Young-diagram inequalities for the SU(5) ladder with alternating rungs

For each n ∈ ℤ, the sites aₙ, bₙ, cₙ and dₙ have five states (colours), P swaps two sites, and

H = Σₙ [2 [P(aₙ, cₙ) + P(bₙ, dₙ) + P(cₙ, aₙ₊₁) + P(dₙ, bₙ₊₁)] + P(aₙ, bₙ) + 3 P(cₙ, dₙ)].

Bound the ground-state energy per cell, e, in exact rationals.

Bounds are rounded outwards (lower ones down, upper ones up), but values after ≈ are rounded to the nearest. The gap and percentages come from the printed bounds.

Averaged over n, let x = ⟨P(aₙ, cₙ) + P(bₙ, dₙ) + P(cₙ, aₙ₊₁) + P(dₙ, bₙ₊₁)⟩/4, y = ⟨P(aₙ, bₙ)⟩ and z = ⟨P(cₙ, dₙ)⟩, so that e = 8x + y + 3z. A block here is two groups of sites, with one coupling inside each and one between them. The sum P(A) of all swaps in a group equals Σ(column − row) over the boxes of its Young diagram, which has at most five rows and is written by row lengths. The swaps across are P(A; B) = P(A ∪ B) − P(A) − P(B), and α⊗β → γ gives the diagrams of A, B and A ∪ B. A block's lowest level, averaged over its images under the lattice's symmetries, is a linear inequality on the means, and a linear program combines these.

Single bonds give x ≥ −1, y ≥ −1 and z ≥ −1, so e ≥ −8 − 1 − 3 = −12. Such blocks of three, four, five or six gain nothing in x, y and z alone.

Bring in the uncoupled p = ⟨P(aₙ, dₙ) + P(bₙ, cₙ) + P(cₙ, bₙ₊₁) + P(dₙ, aₙ₊₁)⟩/4, which must cancel in the end:
- 2P(b₁, c₁; a₁) − P(b₁, c₁) is least for [11]⊗[1] → [111], at 2(−3 + 1) − (−1) = −3, tied with [2]⊗[1] → [21], so 2x + 2y − p ≥ −3.
- 2P(b₁, c₁; d₁) − P(b₁, c₁) is least for [11]⊗[1] → [111], at 2(−3 + 1) − (−1) = −3, tied with [2]⊗[1] → [21], so 2x + 2z − p ≥ −3.
- P(a₁, b₁, a₂, b₂; c₁, d₁) − P(c₁, d₁) is least for [1111]⊗[2] → [21111], at (−9 + 6 − 1) − 1 = −5, tied with [211]⊗[11] → [21111], [211]⊗[2] → [2211] and [22]⊗[2] → [222], so 4x − z + 4p ≥ −5.
Then e = (8/7)x + (1/2)(2x + 2y − p) + (25/14)(2x + 2z − p) + (4/7)(4x − z + 4p) ≥ −8/7 − 3/2 − 75/14 − 20/7 = −76/7 ≈ −10.8571. An optimal point is x = −1, y = −5/7, z = −5/7, p = −3/7.

Bring in the uncoupled q = ⟨P(aₙ, aₙ₊₁) + P(bₙ, bₙ₊₁)⟩/2, which must cancel in the end:
- P(a₁, d₁, b₂; b₁, c₁, a₂) is least for [111]⊗[21] → [21111], at −9 + 3 − 0 = −6, tied with [21]⊗[111] → [21111], so 2x + 2y + z + 2p + 2q ≥ −6.
- P(c₁, d₁, c₂, d₂; a₂, b₂) − P(a₂, b₂) is least for [1111]⊗[2] → [21111], at (−9 + 6 − 1) − 1 = −5, tied with [211]⊗[11] → [21111], [211]⊗[2] → [2211] and [22]⊗[2] → [222], so 4x − y + 4p ≥ −5.
- 3P(a₁, d₁, a₂; c₁) − P(a₁, d₁, a₂) is least for [111]⊗[1] → [1111], at 3(−6 + 3) − (−3) = −6, tied with [21]⊗[1] → [211] and [3]⊗[1] → [31], so 6x + 3z − 2p − q ≥ −6.
- 2P(a₁, a₂; c₁) − P(a₁, a₂) is least for [11]⊗[1] → [111], at 2(−3 + 1) − (−1) = −3, tied with [2]⊗[1] → [21], so 4x − q ≥ −3.
Then e = (1/4)x + (9/16)(2x + 2y + z + 2p + 2q) + (1/8)(4x − y + 4p) + (13/16)(6x + 3z − 2p − q) + (5/16)(4x − q) ≥ −1/4 − 27/8 − 5/8 − 39/8 − 15/16 = −161/16 = −10.0625. An optimal point is x = −1, y = −3/8, z = −9/16, p = −11/32, q = −1.

All two-group blocks of up to six among seven consecutive sites (ordered a₁, b₁, c₁, d₁, a₂, …), with 10 unknowns, give e ≥ −10 from 4 inequalities, a separate certificate that is not printed. The uncoupled p and q were picked with hindsight, by trying subsets of the means in this program's certificate.

From above, take products of antisymmetrized blocks. A swap is −1 inside one, and between blocks its mean is the chance of equal colours. Periods of 1, 2 and 3 cells were searched.
- Single sites, repeated every cell: give colour 1 to a₁, d₁ and colour 2 to b₁, c₁. Then x = 0, y = 0 and z = 0, so e ≤ 0.
- Pairs, repeated every cell: antisymmetrize a₁b₁ in colours {1, 2} and c₁d₁ in colours {3, 4}. Then x = 0, y = −1 and z = −1, so e ≤ −4.
- Up to five sites, repeated every two cells: antisymmetrize a₁b₁c₁d₁ in colours {1, 2, 3, 4} and a₂b₂c₂d₂ in colours {1, 2, 3, 5}. Then x = (−4×1 + 4×3/16)/8 = −13/32, y = −1 and z = −1, so e ≤ −29/4 = −7.25.

Numerically, weighted clusters of 7 sites certify e ≥ −9.805 (0.1 s for the best cluster tried), and a matrix-product state of bond dimension 32 certifies e ≤ −8.222 (32 s). The gap between the rational bounds −10 (from all two-group blocks) and −29/4 is 2.75, about 26% of the best upper bound's depth below the infinite-temperature energy of 2.4.

The matrix-product state has x = −0.548, y = −0.959, z = −0.960, p = −0.442 and q = 0.199 (uncertified).